Gap of an XYZ ferromagnet at its factorizing field on the dice lattice

Spins ½ sit on the dice lattice (each hub site has 6 neighbours; each rim site has 3 neighbours). H sums a term h over the bonds: P + 3Q, where P projects on |↑↑⟩ − 2|↓↓⟩ and Q on the singlet. Bound the least nonzero level Δ in the limit of large tori.

All bounds are rounded outwards (lower ones down, upper ones up). The percentage width comes from the printed bounds.

In Pauli matrices, h = 1 − (19/20)XX′ − (11/20)YY′ − (1/2)ZZ′ − (3/20)(Z + Z′). The two uniform products of |↑⟩ ± (√2/2)|↓⟩ have zero energy, and overlap by 1/3 per site.

Upper bounds. Call one ground state's spin 0 and the orthogonal spin 1. Then h gives 01 the energy 19/10 and 11 the energy 1/5, with amplitude −11/10 for 01 ↔ 10 and −√2/5 for 01 ↔ 11. Waves of a few flips become orthogonal to both ground states on large tori. One flip spread evenly over all sites costs 4 × 4/5 = 16/5. The normalized uniform waves of one flip on hub sites, one flip on rim sites and two on bonds have the matrix [[57/5,−33√2/10,−2√3/5], [−33√2/10,57/10,−√6/5], [−2√3/5,−√6/5,27/2]], whose lowest level gives Δ ≤ 3.03. The best one-flip Bloch wave found gives Δ ≤ 3.09. Bloch waves of all configurations within 1, 2 moves of one flip (9, 45 per cell, 0.04 s) give 3.03, 3.01, and 98.8% of the best one's weight is on single flips. Allowing up to 4 moves gains nothing in the first 3 digits.

Lower bounds come from H² ≥ γH. In H², products of disjoint bonds are ≥ 0, and adjacent ones obey {h,h′} ≥ −c(h + h′), with c set by the worse parity sector of three spins:
on ↓↑↑, ↑↓↑, ↑↑↓, ↓↓↓: h + h′ = [[17,−15,0,−4], [−15,30,−15,0], [0,−15,17,−4], [−4,0,−4,16]]/10, {h,h′} = [[60,−255,241,−92], [−255,450,−255,120], [241,−255,60,−92], [−92,120,−92,128]]/100, c = 181/170
Also h ≤ h² ≤ 3h. So each bond is left with γ = 1 − 7 × 181/170 ≈ −6.5, which proves nothing.

Knabe's argument squares the star of bonds at each site, which counts each adjacent pair once and each h² twice. The star of 6 at hub sites has gap ≥ 1.087 and the star of 3 at rim sites has gap ≥ 0.895 (a root of 25x³ − 250x² + 616x − 369). Then each bond is left with γ = 1.087 + 0.895 − 3 ≈ −1.0, which proves nothing.
The squares of bonds have gap ≥ 1.26 (a root of 25x³ − 350x² + 1182x − 984). Square each instead, correct the count of h², and pay c for the adjacent pairs left over. Then each bond is left with γ = 2 × 1.26 − 3 − 3 × 181/170 ≈ −3.7, which proves nothing.

A semidefinite program instead splits H² − γH, sharing out its nearby products and each P and Q among clusters so that every cluster's operator is ≥ 0:
clusters added | shapes so far | unknown weights | Δ ≥ | seconds
three connected sites | 3 | 6 | fails (≈ −4.7) | 0.02
a site with its neighbours and all their mutual bonds | 5 | 13 | 0.733 | 0.1
loops of 4 and 6 sites | 7 | 24 | 1.59 | 0.2
all connected sets of 4 | 13 | 66 | 1.69 | 0.2
all connected sets of 5 | 40 | 376 | 2.13 | 0.7
two loops with a common bond, up to 7 sites | 42 | 408 | 2.29 | 1
Without the products of disjoint bonds, the last row would give 0.777.

So 2.29 ≤ Δ ≤ 3.01, a width of 24% of the upper bound.